Inner projections for two particles on a sphere, with dipolar repulsion

Two spin-½ fermions on the surface of a sphere in ℝ³ have H = −½(∇₁² + ∇₂²) + V, with V = 3/r³ along the chord r, for unit radius. E is the lowest level of symmetry ¹P°, whose states are functions of r times z₁ + z₂.

Bounds are rounded outwards (lower ones down, upper ones up). Gaps come from the printed numbers.

Write the state as f(r) times the free state with orbital momenta 0 and 1. On f, H = 1 + K + V, and means ⟨…⟩ have the weight r(4 − r²) on [0, 2]. Here Krᵏ = ¼k(k + 4) rᵏ − k² rᵏ⁻², so Kr = −1/r + (5/4)r and Kr² = −4 + 3r². Its levels are 0, 3, 8, … ⟨Krᵏ⟩ = 0 and ⟨r⟩ = 16/15 give ⟨r⁻¹⟩ = 4/3, ⟨r²⟩ = 4/3, ⟨r³⟩ = 64/35, ⟨r⁴⟩ = 8/3, ⟨r⁵⟩ = 256/63, ⟨r⁶⟩ = 32/5 and ⟨r⁷⟩ = 1024/99.

Schwarz's inequality gives V ≥ |g⟩⟨g|/⟨g²/V⟩ for any g. Choosing g = (K − ε)f makes this weaker repulsion solvable: it lifts as many of K's levels above ε as the quadratic form G = ⟨fg⟩ + ⟨g²/V⟩ has negative directions. Try f = 1, with Kf = 0 and 1/V = r³/3:
⟨r³f²⟩ = ⟨r³⟩ = 64/35.
So G = (64/105)ε² − ε, negative from 0 to 1.641. Hence E − 1 ≥ 1.640.

At ε = 2.17, one level must be lifted:
f = 1 − 2.5r − 8.5r²
g = 2.5/r + 31.83 + 2.3r − 7.055r²
⟨fg⟩ ≈ ⟨2.5/r + 25.58 − 98.525r − 283.36r² − 1.9125r³ + 59.9675r⁴⟩ ≈ −297.577
⟨g²/V⟩ ≈ ⟨2.083333r + 53.05r² + 341.5496r³ + 37.04767r⁴ − 147.9438r⁵ − 10.81767r⁶ + 16.59101r⁷⟩ ≈ 297.504.
G ≈ −0.073 < 0, so E − 1 ≥ 2.17. Bazley's projection on 1, 2, 4, 8 and 16 of K's eigenfunctions gives 1.640, 2.166, 2.1805, 2.18244 and 2.183205.

Building f from the first n of 1, r, r², …, with Rayleigh–Ritz in r, r², r³, …, encloses E − 1. Gaps are relative to V's shift of this level, about 2.18.
n | lower | upper | gap | time
2 | 1.98 | 2.20 | 10% | 10 ms
3 | 2.170 | 2.188 | 0.83% | 10 ms
4 | 2.1825 | 2.1856 | 0.14% | 10 ms
6 | 2.18296 | 2.18330 | 0.016% | 20 ms
8 | 2.183195 | 2.183234 | 0.0018% | 30 ms
12 | 2.18322172 | 2.18322258 | 3.9×10⁻⁵% | 60 ms
16 | 2.183222314 | 2.183222346 | 1.5×10⁻⁶% | 0.11 s
So 3.183222314 ≤ E ≤ 3.183222346.